Does a stack of three dielectric layers reflect at every angle up to 90°?

An infinite stack of period 1 has thicknesses d = 0.2, 0.5 and 0.3 and permittivities ε = 2.5, 5 and 10. Let ν be the period over the vacuum wavelength, and λ = (2πν)². Light that has angle θ in vacuum obeys −(p u′)′ = λ w u, with p = 1 and w = ε − sin²θ for TE waves, or p = 1/ε and w = 1 − sin²θ/ε for TM waves. The first gap runs from ν₁ to ν₂. Is any frequency in it for both polarizations and all θ ≤ 90°?

Bounds are rounded outwards (lower ones down, upper ones up). Percentages come from the printed numbers.

As θ grows w falls, so by min–max every edge rises, and only ν₂ at 0° and ν₁ at 90° matter. At 0° the two polarizations have the same bands, so start there with TE. The edges are the two lowest antiperiodic eigenvalues λⱼ = 1/xⱼ, and by Hadamard's theorem the period's transfer matrix has (2 + tr T)/4 = Π(1 − λxⱼ). A layer with r = d/p, m = wd and φ² = λrm multiplies (u, pu′) by [[cos φ, r sin φ/φ], [−λm sin φ/φ, cos φ]]. The running product T is a power series with exact rational coefficients, shown here cut short and rounded:

through layer | r | m | T₁₁ | T₁₂ | T₂₁ | T₂₂
1 | 0.2 | 0.5 | 1 − 0.05λ + 0.00041667λ² | 0.2 − 0.0033333λ | −0.5λ + 0.0083333λ² | 1 − 0.05λ + 0.00041667λ²
2 | 0.5 | 2.5 | 1 − 0.925λ + 0.15302λ² | 0.7 − 0.2575λ | −3λ + 0.96667λ² | 1 − 1.175λ + 0.20927λ²
3 | 0.3 | 3 | 1 − 2.275λ + 1.0280λ² | 1 − 0.97λ | −6λ + 5.5417λ² | 1 − 3.725λ + 1.8593λ²

The full, unrounded product has
(2 + tr T)/4 ≈ 1 − 1.5 λ + 0.72182292 λ² − 0.13770573 λ³ + 0.014021777 λ⁴ − 0.00088666979 λ⁵ + …

The xⱼ are the Green's operator's eigenvalues, all positive, and Newton's identities give its traces sₙ = Σ xⱼⁿ:
s₁ = Σr Σm/4 = 1×6/4 = 1.5
s₂ ≈ 1.5 s₁ − 0.72182292 × 2 ≈ 0.80635416
s₃ ≈ 1.5 s₂ − 0.72182292 s₁ + 0.13770573 × 3 ≈ 0.53991405
s₄ ≈ 1.5 s₃ − 0.72182292 s₂ + 0.13770573 s₁ − 0.014021777 × 4 ≈ 0.37829765
s₅ ≈ 1.5 s₄ − 0.72182292 s₃ + 0.13770573 s₂ − 0.014021777 s₁ + 0.00088666979 × 5 ≈ 0.27216441

Since x₁ ≤ s₁, ν₁ ≥ 0.129 (Lyapunov, Krein). The ratio sₙ/sₙ₋₁ bounds x₁ from below, being a weighted mean of the xⱼ. Likewise the roots of (s₃ − xs₂)(s₅ − xs₄) = (s₄ − xs₃)² are Ritz values, and bound x₁ and x₂ from below. From these s₂ to s₅, x² − 1.123977x + 0.2834401 ≈ 0, so x₁ ≥ 0.74196 and x₂ ≥ 0.382. Each leaves less of s₅ for the other: x₁⁵ + x₂⁵ ≤ s₅, with x₂ ≤ x₁, gives x₁ ≤ 0.76618 and x₂ ≤ 0.544. The exact traces confirm all four. Without rounding, in terms of ν = 1/(2π√x), and ending at other traces, against a true gap of about 0.048602 (uncertified, from the roots of 2 + tr T):

last trace | ν₁ | ν₂ | share of the gap proved
1 | ≥ 0.129 | ≥ 0.183 | none
2 | [0.167, 0.218] | ≥ 0.199 | none
3 | [0.176, 0.195] | ≥ 0.201 | 12.3%
4 | [0.1797, 0.1893] | [0.205, 0.460] | 32.3%
5 | [0.1818, 0.1848] | [0.215, 0.258] | 62.1%
6 | [0.18278, 0.18314] | [0.2274, 0.2348] | 91.1%
7 | [0.182911, 0.182943] | [0.2308, 0.2320] | 98.5%
8 | [0.1829225, 0.1829254] | [0.23143, 0.23159] | 99.8%
9 | [0.1829236, 0.1829239] | [0.231512, 0.231535] | 99.97%

For TM at 90°:

through layer | r | m | T₁₁ | T₁₂ | T₂₁ | T₂₂
1 | 0.5 | 0.12 | 1 − 0.03λ + 0.00015λ² | 0.5 − 0.005λ | −0.12λ + 0.0012λ² | 1 − 0.03λ + 0.00015λ²
2 | 2.5 | 0.4 | 1 − 0.83λ + 0.10982λ² | 3 − 0.74667λ | −0.52λ + 0.13987λ² | 1 − 0.73λ + 0.09215λ²
3 | 3 | 0.27 | 1 − 2.795λ + 1.1035λ² | 6 − 4.5567λ | −0.79λ + 0.61102λ² | 1 − 1.945λ + 0.72609λ²

The full, unrounded product has
(2 + tr T)/4 ≈ 1 − 1.185 λ + 0.457398 λ² − 0.0703947 λ³ + 0.00579549 λ⁴ − 0.000296633 λ⁵ + …

s₁ = Σr Σm/4 = 6×0.79/4 = 1.185
s₂ ≈ 1.185 s₁ − 0.457398 × 2 ≈ 0.489429
s₃ ≈ 1.185 s₂ − 0.457398 s₁ + 0.0703947 × 3 ≈ 0.249141
s₄ ≈ 1.185 s₃ − 0.457398 s₂ + 0.0703947 s₁ − 0.00579549 × 4 ≈ 0.131604
s₅ ≈ 1.185 s₄ − 0.457398 s₃ + 0.0703947 s₂ − 0.00579549 s₁ + 0.000296633 × 5 ≈ 0.0710629

From these s₂ to s₅, x² − 0.85156x + 0.16459 ≈ 0, so x₁ ≥ 0.55500 and x₂ ≥ 0.296. Then x₁ ≤ 0.58548 and x₂ ≤ 0.450. The exact traces confirm all four. Without rounding, in terms of ν = 1/(2π√x), and ending at other traces, against a true gap of about 0.0433635:

last trace | ν₁ | ν₂ | share of the gap proved
1 | ≥ 0.146 | ≥ 0.206 | none
2 | [0.190, 0.248] | ≥ 0.226 | none
3 | [0.200, 0.224] | ≥ 0.227 | 6.92%
4 | [0.205, 0.219] | [0.230, 0.567] | 25.4%
5 | [0.2080, 0.2137] | [0.237, 0.293] | 53.7%
6 | [0.20994, 0.21082] | [0.2486, 0.2584] | 87.1%
7 | [0.210272, 0.210357] | [0.2528, 0.2543] | 97.9%
8 | [0.2103041, 0.2103120] | [0.25356, 0.25376] | 99.7%
9 | [0.2103071, 0.2103079] | [0.253656, 0.253682] | 99.96%

So ν₁ at 90° lies in [0.2103071, 0.2103079] for TM, and nine traces likewise put it in [0.19632, 0.19633] for TE, against [0.231512, 0.231535] for ν₂ at 0°. Hence 0.2103079 < ν < 0.231512 is in the gap throughout, which is 44% of the gap proved at 0°.